Temple's bound by hand for the lowest S level of charges −3, −1, +12 with masses 1, 1, ∞

Particles 1, 2 and 3 have charges −3, −1, +12 and masses 1, 1, ∞, and move in continuous space. With ħ = 1,
H = p₁²/2 + p₂²/2 − 36/r₁ − 12/r₂ + 3/r₁₂,
where r₁ and r₂ are measured from particle 3.
The S sector has L = 0 and even parity. Its continuum starts at E∞ = −648, the 1s energy of the pair (1, 3). Enclose its lowest level E₁ with a single exponential, relative to the binding energy B = E∞ − E₁.

Bounds are rounded outwards (lower ones down, upper ones up). Gaps and the final percentages come from the printed numbers.

The next level. Removing the positive term 3/r₁₂ lowers the first levels to −720 (1s1s), −666 (1s2s) and −656 (1s3s). On 1s1s and 1s2s, r₁₂ has the matrix D ≈ [0.13346, −0.044895; −0.044895, 0.50222], and by Cauchy–Schwarz 1/r₁₂ is at least the operator that is D⁻¹ on them and 0 elsewhere (Bazley's projection). Adding 3D⁻¹ to their energies gives [−696.824, 2.072; 2.072, −659.841], with eigenvalues −696.94 and −659.73. 1s3s and the higher states stay put, so, rounding down, E₂ ≥ −659.8. With no level in between, (H − E₁)(H + 659.8) ≥ 0, which is Temple's E₁ ≥ ⟨H⟩ − σ²/(−659.8 − ⟨H⟩) for a state with ⟨H⟩ < −659.8 and variance σ².

An uncorrelated function. Take φ = exp(−36r₁ − 10r₂), with θᵢ the angle at particle i:
Hφ/φ = −698 − 2/r₂ + 3/r₁₂.
Here ⟨1/r₂⟩ = 10 and ⟨1/r₁₂⟩ ≈ 9.1576, so ⟨H⟩ ≈ −698.000 − 20.000 + 27.473 = −690.527, which rounds up to −690.52. Also ⟨1/r₁₂²⟩ ≈ 152.36, ⟨1/r₂²⟩ = 200 and ⟨1/(r₂r₁₂)⟩ = 73800/529. The covariances of 1/r₂ and 1/r₁₂ are
[100.0, 47.93; 47.93, 68.50].
Weighted by the coefficients in Hφ/φ, the diagonal gives 400.0 + 616.5 and the cross terms −575.2, so σ² ≈ 441.3. Subtracting 441.3/30.72 gives −704.89 ≤ E₁ ≤ −690.52.

A correlated function. Take φ = exp(−36r₁ − 11r₂ + 0.55r₁₂):
Hφ/φ = −708.8025 − 1/r₂ + 1.9/r₁₂ + 19.8 cos θ₁ + 6.05 cos θ₂.
Here ⟨1/r₂⟩ ≈ 10.4995, ⟨1/r₁₂⟩ ≈ 9.45962, ⟨cos θ₁⟩ ≈ 0.278045 and ⟨cos θ₂⟩ ≈ 0.909965, so ⟨H⟩ ≈ −708.8025 − 10.4995 + 17.9733 + 5.5053 + 5.5053 = −690.3181, which rounds up to −690.31. The covariances of 1/r₂, 1/r₁₂, cos θ₁ and cos θ₂ are
[111.4, 50.69, 1.408, −1.071; 50.69, 71.74, −0.2465, −0.8068; 1.408, −0.2465, 0.3104, −0.02241; −1.071, −0.8068, −0.02241, 0.03973].
Weighted by the coefficients in Hφ/φ, the diagonal gives 111.4 + 259.0 + 121.7 + 1.5 and the cross terms −277.9, so σ² ≈ 216. Subtracting 216/30.51 gives −697.39 ≤ E₁ ≤ −690.31.

For scale, a separate calculation with 91 Hylleraas terms gives −690.7852 ≤ E₁ ≤ −690.7807, whose upper end gives B ≈ 42.8. These are several choices of exp(−αr₁ − βr₂ + γr₁₂), some tuned on a coarse grid:
choice | α, β, γ | E₁ ≤ | σ² | E₁ ≥ | gap/B
hydrogenic | 36, 12, 0 | −687.93 | 815 | −717.0 | 0.68
tuned for ⟨H⟩ at γ = 0 | 36, 9.5, 0 | −690.60 | 462.1 | −705.61 | 0.35
tuned for Temple at γ = 0 | 36, 10, 0 | −690.52 | 441.3 | −704.89 | 0.34
tuned for ⟨H⟩ | 36, 10, 0.4 | −690.68 | 262.2 | −699.18 | 0.20
tuned for Temple | 36, 11, 0.55 | −690.31 | 216 | −697.39 | 0.17
exact cusps | 36, 12, 1.5 | −689.52 | 859 | −718.5 | 0.68

One more term, ψ = (1 + t f) exp(−36r₁ − 11r₂ + 0.55r₁₂), with t chosen for the lower bound:
f | t | E₁ ≤ | σ² | E₁ ≥ | gap/B
r₁₂² | −0.69 | −690.14 | 191 | −696.44 | 0.15
r₁r₂ cos θ₃ | 1.9 | −690.356 | 170.4 | −695.94 | 0.13
r₂² | 5.9 | −690.41 | 177 | −696.20 | 0.14
The table leaves out f = r₁₂, (r₁ − r₂)², r₁r₂, r₁, r₂ and (r₁₂ − r₂), each of which removes under 3% of the lower bound's error. For f = r₁r₂ cos θ₃, in Lehmann's form, E₁ ≥ −659.8 + ‖(H + 659.8)ψ‖²/⟨ψ|H + 659.8|ψ⟩ ≈ −659.8 − (1147 − 46.31t + 12.38t²)/(30.52 + 0.04125t − 0.01413t²), which at t = 1.9 is at least −695.94.

Measured from −690.7807, that function's upper bound is 0.99% of B higher and its lower bound 12% lower, against 68% without repulsion. Bazley's small matrix itself gives E₁ ≥ −697.0, which is 15% lower.